The hyperfine ground state of a colour centre with 12 nuclei

A spin 3/2, S₁, has H = Σ A S₁·I (model values, MHz) with 3 × ¹³C (I = 1/2, A = 5), 6 × ¹³C (I = 1/2, A = 4), 2 × ¹³C (I = 1/2, A = 2) and 1 × ¹⁵N (I = 1/2, A = −12). Bound the lowest energy E₀.

Bounds are rounded outwards (lower ones down, upper ones up), term by term in the sums for δ. Errors come from the printed bounds.

E₀ is at least the sum of the minima of H's parts, and for spins a ≤ b a dot product lies between −a(b+1) and ab. Nucleus by nucleus, E₀ ≥ −3×5×(1/2)×(3/2 + 1) − 6×4×(1/2)×(3/2 + 1) − 2×2×(1/2)×(3/2 + 1) − 12×(3/2)×(1/2) = −62.75.

Call the groups' total spins S₂ to S₅. A star of bonds has no sign problem, so by Perron–Frobenius the ground state has each at its largest size, K = 3×1/2 = 3/2 for S₂, 6×1/2 = 3 for S₃, 2×1/2 = 1 for S₄ and 1/2 for S₅. Lieb–Mattis gives its total spin, S = |3/2 + 3 + 1 − 1/2 − 3/2| = 7/2. The collinear state gives E₀ ≤ −(3/2)×(5×3/2 + 4×3 + 2×1 + 12×1/2) = −41.25, and group by group E₀ ≥ −5×(3/2)×(3/2 + 1) − 4×(3/2)×(3 + 1) − 2×1×(3/2 + 1) − 12×(3/2)×(1/2) = −56.75.

Slice the couplings into nested layers, each with one coupling to a sum of spins S(…):
  S₁·S₂ ≥ −1×(3/2)×(3/2 + 1) = −3.75
  2 S₁·S(2,3) ≥ −2×(3/2)×(9/2 + 1) = −16.5
  2 S₁·S(2,3,4) ≥ −2×(3/2)×(11/2 + 1) = −19.5
  −12 S₁·S₅ ≥ −12×(3/2)×(1/2) = −9
So E₀ ≥ −48.75.

The negative couplings give at least −9, and the positive ones can be treated better. Split S₁ into 3 spins 1/2, and minimize each alone. For spin 1/2 and A > 0 the ground state has every group up and the central spin down, mixed with single flip-flops. Its energy is −ΣAK/2 − δ, where the secular equation reads δ = Σ A²K/(2ΣAK + 2δ − A). Here 2ΣAK = 43 and A²K = 5²×3/2 = 37.5, 4²×3 = 48, 2²×1 = 4. The right side falls with δ, so upper and lower bounds alternate, starting from half the largest A:
  δ ≤ 2.5 gives δ ≥ 37.5/43 + 48/44 + 4/46 ≥ 0.872 + 1.09 + 0.086 = 2.048
  δ ≥ 2.048 gives δ ≤ 37.5/42.096 + 48/43.096 + 4/45.096 ≤ 0.891 + 1.114 + 0.089 = 2.094
  δ ≤ 2.094 gives δ ≥ 37.5/42.188 + 48/43.188 + 4/45.188 ≥ 0.8888 + 1.1114 + 0.0885 = 2.0887
  δ ≥ 2.0887 gives δ ≤ 37.5/42.1774 + 48/43.1774 + 4/45.1774 ≤ 0.8892 + 1.1117 + 0.0886 = 2.0895
So E₀ ≥ −9 − 3×(43/4 + 2.0895) = −47.5185.

From above, couple spins of sizes a and b to c (a ⊗ b → c), step by step. In a coupled state Sᵢ acts as gᵢS(X) (projection theorem), with g = 1 at first. Joining X to Y adds the energy G times the product S(X)·S(Y), where G = Σ A gᵢgⱼ over the bonds between them:
  Align S(1,5) to 2: g = 1/4 for spin 1/2 and 3/4 for spin 3/2, inner bonds −12×0.75 = −9.
  Align S(2,3,4) to 11/2: g = 2/11 for spin 1, 3/11 for spin 3/2 and 6/11 for spin 3.
  S(1,5) with S(2,3,4), 2 ⊗ 11/2 → 7/2: product (15.75 − 6 − 35.75)/2 = −13, G = 5×(3/11)×(3/4) + 4×(6/11)×(3/4) + 2×(2/11)×(3/4) = 129/44, energy −1677/44.
So E₀ ≤ −9 − 1677/44 = −2073/44, with S = 7/2.

Diagonalizing 48 states certifies −47.437 ≤ E₀ ≤ −47.436 MHz. Measured from the upper end, and relative to the 6.186 that it gains below the collinear state, the errors are 248% for nuclei, 151% for groups, 21% for layers, 1.3% for δ and 5.2% for the coupled state. At total Sᶻ = 7/2, ⟨Sᶻ⟩ ≈ −1.147 for S₁, 1.323 for S₂, 2.737 for S₃, 0.971 for S₄ and −0.384 for S₅.